Bounds on the addition energy of two tetrahedra that share a corner in the Hubbard model

The seven sites have one orbital each, and the 12 bonds are 1–2–3–4, 5–6–7, 1–3, 1–4, 1–5, 1–6, 1–7, 2–4 and 5–7. The Hamiltonian is H = −t Σ hᵢⱼ + U Σ nᵢ↑nᵢ↓, where hᵢⱼ = Σσ (c†ᵢσ cⱼσ + h.c.) hops along a bond. Here t = −1 and U = 6, so energies are in units of |t|.

E(N) is the lowest energy of this finite lattice model with N electrons and any spin. We bound Δ = E(7) + E(5) − 2E(6).

Bounds are rounded outwards (lower ones down, upper ones up, after a tiny safety margin that can shift even round values). Differences and percentages come from the printed numbers.

The one-electron levels are −1.646, −1 (four times), 2 and 3.646, so six free electrons leave an open shell, with four in the four orbitals at −1.

energy | N = 5 | N = 6 | N = 7 | second difference
free electrons | −6.292 | −7.292 | −8.292 | 0.000
least interaction energy | 0 | 0 | 0 | 0
best determinant found (upper bounds) | −5.645 | −4.439 | −2.525 | 0.708
Lanczos vector (upper bounds) | −5.645 | −4.900 | −3.108 | 1.047

The Lanczos vectors have spins 5/2, 0 and 1/2. To prove Δ > 0, lower bounds on E(5) and E(7) must add up to more than 2×(−4.900) = −9.800. For each N we minimize ⟨H⟩ over moments for which ⟨A†B⟩ is a positive semidefinite matrix and ⟨A†(Σnᵢ − N)⟩ = 0, averaging over the 72 permutations of the sites that preserve H, and verify the dual solution in interval arithmetic. For N = 5 and 7 every multiplet has a member with total Sᶻ = ½, so that is fixed too. At odd N, operators that lead to an impossible sector are set to annihilate the state. Rung 0 draws A and B from 1, cᵢσ, nᵢ, nᵢ↑nᵢ↓, cᵢ↑cᵢ↓ and the spins Sᵢ, and each later rung adds a family, all together with adjoints, spin-rotated images and i ↔ j.

rung | added | most moments | seconds | E(5) ≥ | E(6) ≥ | E(7) ≥ | Δ ≥ | Δ ≤
0 | – | 39 | 0.2 | −6.001 | −7.001 | −8.001 | −4.202 | 5.249
1 | nᵢ↓cᵢ↑ on the 7 sites | 53 | 0.2 | −5.802 | −6.454 | −4.802 | −0.804 | 4.155
2 | Sᶻᵢcⱼ↑ + S⁻ᵢcⱼ↓ on the 12 bonds | 113 | 0.4 | −5.653 | −5.148 | −3.327 | 0.820 | 1.543
3 | Sᶻᵢcₖ↑ + S⁻ᵢcₖ↓ on the 9 pairs i, k two bonds apart | 154 | 0.8 | −5.650 | −5.080 | −3.274 | 0.876 | 1.407
4 | c†ᵢσ cⱼσ′ and cᵢσ cⱼσ′ on the 12 bonds | 195 | 1.2 | −5.646 | −5.074 | −3.264 | 0.890 | 1.395
5 | nᵢcⱼ↑ on the 12 bonds | 261 | 2.0 | −5.646 | −5.036 | −3.250 | 0.904 | 1.319
6 | Sᶻᵢ(nⱼ↓ − ½)cⱼ↑ + S⁻ᵢ(nⱼ↑ − ½)cⱼ↓ on the 12 bonds | 376 | 4.4 | −5.646 | −4.922 | −3.205 | 0.949 | 1.091
7 | Sᵢ×Sⱼ on the 12 bonds | 387 | 3.5 | −5.646 | −4.922 | −3.199 | 0.955 | 1.091

Rung 2 is the first to prove Δ > 0. By the last, six electrons are favoured over both 5 and 7 for every chemical potential between −4.900 + 5.646 = 0.746 and −3.199 + 4.900 = 1.701. Rung 2 shows that the determinants' 0.708 is too low. The last brackets on the three energies are 0.001, 0.022 and 0.091 wide, which makes that on Δ 0.136 wide, or 13% of the trial states' |Δ|.

Rung 7 gives these bounds when it is told less about the sector.

rung 7 with | E(5) ≥ | E(6) ≥ | E(7) ≥ | Δ ≥ | Δ ≤
no condition on Sᶻ | −5.646 | −4.922 | −3.221 | 0.933 | 1.091
only ⟨Σnᵢ⟩ = N | −5.646 | −4.922 | −3.221 | 0.933 | 1.091

These are some of the last rung's uncertified moments, with the symmetry-averaged trial states' in brackets.

moment | N = 5 | N = 6 | N = 7
⟨n₁⟩ | 0.689 (0.689) | 0.936 (0.942) | 1.007 (0.994)
⟨n₂⟩ | 0.719 (0.719) | 0.844 (0.843) | 0.999 (1.001)
Σ⟨nᵢ↑nᵢ↓⟩ | 0.000 (0.000) | 0.174 (0.174) | 0.403 (0.383)

Around other electron numbers, rung 7 gives:

N | E(N) ≥ | E(N) ≤ | Δ ≥ | trial Δ | Δ ≤
2 | −2.646 | −2.645 | – | – | –
3 | −3.646 | −3.645 | −0.002 | 0.000 | 0.002
4 | −4.646 | −4.645 | −0.002 | 0.000 | 0.002
5 | −5.646 | −5.645 | 1.722 | 1.745 | 1.747
6 | −4.922 | −4.900 | 0.955 | 1.047 | 1.091
7 | −3.199 | −3.108 | 1.774 | 1.948 | 2.130
8 | 0.480 | 0.632 | 0.216 | 0.358 | 0.662
9 | 4.679 | 4.730 | −0.155 | −0.001 | 0.101
10 | 8.825 | 8.827 | – | – | –